Six impenetrable particles of unequal masses

Point particles of masses 1, 1, 1, 3, 1 and 3 keep that order in a hard box of length 1. H = −Σ(1/mᵢ)∂ᵢ², and ψ vanishes at every contact, so this is a billiard in a 6-simplex. Bound its ground energy E, in units of π².

Bounds are rounded outwards (lower ones down, upper ones up). Percentages come from the printed bounds.

Equal masses m are free fermions with E = 91/m, and adding mass lowers E, so 91/3 ≤ E ≤ 91.

Let s₀, …, s₆ be the gaps. Their product φ is positive, and its local energy Hφ/φ, whose minimum is a lower bound (Barta), is 2/(s₀s₁) + 2/(s₁s₂) + 2/(s₂s₃) + 2/(3s₃s₄) + 2/(s₄s₅) + 2/(3s₅s₆). Apply AM–GM with the weights (8, 5, 7, 3, 7, 5)/35. The resulting monomial is least at s = (8, 13, 12, 10, 10, 12, 5)/70, so π²E ≥ 8×35³/(5¹⁰·7¹⁴·8¹⁶·9³·10²⁰·12²⁴·13¹³·15⁵)^(1/35), or E ≥ 41.24.

Dropping the kinetic energy of every (k + 1)-th particle turns it into a wall that may stand anywhere. A block between walls costs e/length², and by Hölder the blocks together cost at least (Σ∛e)³. Unequal blocks are triangles and tetrahedra, certified by finite elements. Their e and all cube roots are rounded down.

k | frozen particles | blocks' masses and e | cost
1 | 1, 3, 5 | (1) 1; (3) 1/3; (3) 1/3 | (1 + 0.693 + 0.693)³ ≥ 13.58
1 | 2, 4, 6 | (1) 1; (1) 1; (1) 1 | (1 + 1 + 1)³ ≥ 27.00
2 | 1, 4 | (1, 1) 5; (1, 3) 3.111 | (1.709 + 1.459)³ ≥ 31.79
2 | 2, 5 | (1) 1; (1, 3) 3.111; (3) 1/3 | (1 + 1.459 + 0.693)³ ≥ 31.31
2 | 3, 6 | (1, 1) 5; (3, 1) 3.111 | (1.709 + 1.459)³ ≥ 31.79
3 | 1, 5 | (1, 1, 3) 10.12; (3) 1/3 | (2.163 + 0.693)³ ≥ 23.29
3 | 2, 6 | (1) 1; (1, 3, 1) 10.83 | (1 + 2.212)³ ≥ 33.13
3 | 3 | (1, 1) 5; (3, 1, 3) 7.028 | (1.709 + 1.915)³ ≥ 47.59
3 | 4 | (1, 1, 1) 14; (1, 3) 3.111 | (2.410 + 1.459)³ ≥ 57.91

Each particle moves in k of its k + 1 rows, so E ≥ 13.58 + 27.00 ≥ 40.58, E ≥ (31.79 + 31.31 + 31.79)/2 ≥ 47.44 and E ≥ (23.29 + 33.13 + 47.59 + 57.91)/3 ≥ 53.97. From above, try Πsᵃ, with a power a for each gap.

gap | adjacent Σ1/m | a | Σ(1/m)/(2a − 1) | mean s
s₀ | 1 | 5/4 | 2/3 | 3.5/27.5 = 0.127
s₁ | 1 + 1 = 2 | 7/4 | 4/5 | 4.5/27.5 = 0.164
s₂ | 1 + 1 = 2 | 7/4 | 4/5 | 4.5/27.5 = 0.164
s₃ | 1 + 1/3 = 4/3 | 3/2 | 2/3 | 4/27.5 = 0.145
s₄ | 1/3 + 1 = 4/3 | 3/2 | 2/3 | 4/27.5 = 0.145
s₅ | 1 + 1/3 = 4/3 | 3/2 | 2/3 | 4/27.5 = 0.145
s₆ | 1/3 | 1 | 1/3 | 3/27.5 = 0.109

With Σ(2a + 1) = 27.5 and the fourth column's sum, Dirichlet's integral gives π²E ≤ 26.5×25.5×(23/5)/4. A polynomial factor improves on it:

degree | terms | E ≤ | excess over 57.91 | time
0 | 1 | 78.74 | 36% | 5 ms
1 | 7 | 77.95 | 35% | 5 ms
2 | 28 | 72.35 | 25% | 6 ms
3 | 84 | 70.80 | 22% | 10 ms

So 57.91 ≤ E ≤ 70.80, where the lower bound is the cost of freezing particle 4, since each row is a bound by itself. The last trial state has the mean gaps (0.132, 0.169, 0.169, 0.147, 0.145, 0.144, 0.094).